Grand potential of free fermions on a three-dimensional net with coordination 5, 6 and 7 at T = 1

The infinite net has sites A, B and C in each cell (r₁,r₂,r₃). The bonds are A–B, A–B(−1,0,0), A–B(0,0,−1), A–B(−1,0,−1), A–C(−1,−1,0), A–C(0,−1,−1), B–C, B–C(−1,0,0), B–C(0,0,−1) and their translates, where a bare letter means cell 0. Spinless fermions hop with the one-particle matrix h, whose elements are −1 on every bond, at zero chemical potential. With Boltzmann's constant 1, bound W = −T ln 2 − Ω, where Ω is the grand potential per site.

Bounds are rounded outwards (lower ones down, upper ones up), and the gaps between them come from the printed numbers. The factor by which the site weights grow is rounded up to a multiple of 1/2.

Over h's eigenvalues ε, Ω = ⟨ε⟩/2 − T⟨ln 2cosh(ε/2T)⟩. So W is the mean of g(x) = ln cosh((1/2)√x) over the spectrum of x = h². As a sum of T ln(1 + x/ν²) over Matsubara frequencies ν, g has derivatives of alternating sign. The absolute entries of h map the site weights (5, 5, 4) to (28, 32, 25), at most 13/2 times as much, so x ≤ 169/4.

Summing the squares in a row of hᵏ gives the diagonal of h²ᵏ.
At A, h²: 6×1² = 6; h⁴: 6² + 3² + 9×2² + 11×1² = 92; h⁶: 2×18² + 2×16² + 2×12² + 6×6² + 10×4² + 8×3² + 6×2² + 18×1² = 1938.
At B, h²: 7×1² = 7; h⁴: 7² + 4×3² + 4×2² + 12×1² = 113; h⁶: 2×18² + 2×16² + 3×15² + 7² + 6×6² + 12×4² + 6×3² + 6×2² + 17×1² = 2387.
At C, h²: 5×1² = 5; h⁴: 5² + 3² + 5×2² + 15×1² = 69; h⁶: 3×15² + 2×12² + 7² + 4×6² + 8×4² + 10×3² + 6×2² + 19×1² = 1417.

For k = 0, 1, …, the moments mₖ = ⟨xᵏ⟩ begin 1, 6, 274/3, 1914, 140242/3, 1246566, 105610198/3, 1035208082. The means of (169/4 − x)xᵏ begin 145/4, 973/6, 11669/6, 204715/6, 4371053/6, 104784085/6.

A Gauss, Radau or Lobatto rule replaces the spectrum by a few weighted nodes with the same moments up to order K, fixing none, one or both ends of x's range as nodes. The others are the roots of a polynomial that is orthogonal under the weight which vanishes at those ends. The rule integrates a Hermite interpolant of g, whose remainder has one sign, so rules with a node at 0 give lower bounds and the others upper bounds.
K = 1: Lobatto gives (145/169) g(0) + (24/169) g(169/4), so W ≥ 0.363.
   Gauss gives g(6), so W ≤ 0.615.
K = 2: Radau gives (83/137) g(0) + (54/137) g(137/9), so W ≥ 0.503.
   Radau gives 0.9596 g(1946/435) + 0.04041 g(169/4) ≈ 0.4590 + 0.1034, so W ≤ 0.563.
K = 3: Lobatto gives 0.5379 g(0) + 0.4469 g(1667/139) + 0.01516 g(169/4) ≈ 0 + 0.4778 + 0.0388, so W ≥ 0.516.
   Gauss, from the roots of 249x² − 6147x + 14140, gives 0.82443 g(2.5673) + 0.17557 g(22.119) ≈ 0.24033 + 0.29275, so W ≤ 0.534.
K = 4: Radau, from the roots of 505x² − 16983x + 97424, gives 0.4275 g(0) + 0.4776 g(7.337) + 0.09493 g(26.29) ≈ 0 + 0.3466 + 0.1781, so W ≥ 0.5247.
   Radau, from the roots of 454651x² − 9477593x + 18006324, gives 0.77496 g(2.1143) + 0.2188 g(18.73) + 0.006211 g(169/4) ≈ 0.1890 + 0.3247 + 0.0159, so W ≤ 0.5296.
K = 5: Lobatto, from the roots of x² − 29.5803x + 144.355, gives 0.39035 g(0) + 0.48269 g(6.1650) + 0.12423 g(23.415) + 0.0027324 g(169/4) ≈ 0 + 0.3034 + 0.2154 + 0.0070, so W ≥ 0.5258.
   Gauss, from the roots of 874636x³ − 37577277x² + 370264691x − 463583484, gives 0.6740 g(1.461) + 0.2692 g(12.51) + 0.05683 g(28.99) ≈ 0.1163 + 0.2972 + 0.1139, so W ≤ 0.5274.

Gaps are relative to the last row's midpoint, W ≈ 0.527, and some odd K are skipped.
K | W ≥ | W ≤ | gap/W
6 | 0.52648 | 0.52698 | 0.095%
7 | 0.52657 | 0.52674 | 0.032%
8 | 0.526640 | 0.526694 | 0.010%
10 | 0.5266574 | 0.5266635 | 0.0012%
12 | 0.52665941 | 0.52666011 | 0.00013%
13 | 0.52665954 | 0.52665978 | 4.6×10⁻⁵%
These rules and 14 exact moments took 0.4 s. The high-temperature series begins 3/4 − 137/288 + 319/480 − 1192057/967680 ≈ −0.2930, with growing terms from the second on. At K = 8, knowing only x ≤ 169/2 gives W ≤ 0.526713, and having no ceiling W ≤ 0.526733, which multiply the gap by 1.4 and 1.7.

The derivatives of ½√x tanh(√x/2T) and of √x alternate too. At K = 13, the first gives the energy −0.8166427 ≤ ⟨H − μN⟩ ≤ −0.8166395 per site, hence for the entropy s = (⟨H − μN⟩ − Ω)/T, 0.4031640 ≤ s ≤ 0.4031675. The second gives −0.998 ≤ Ω ≤ −0.965 at T = 0.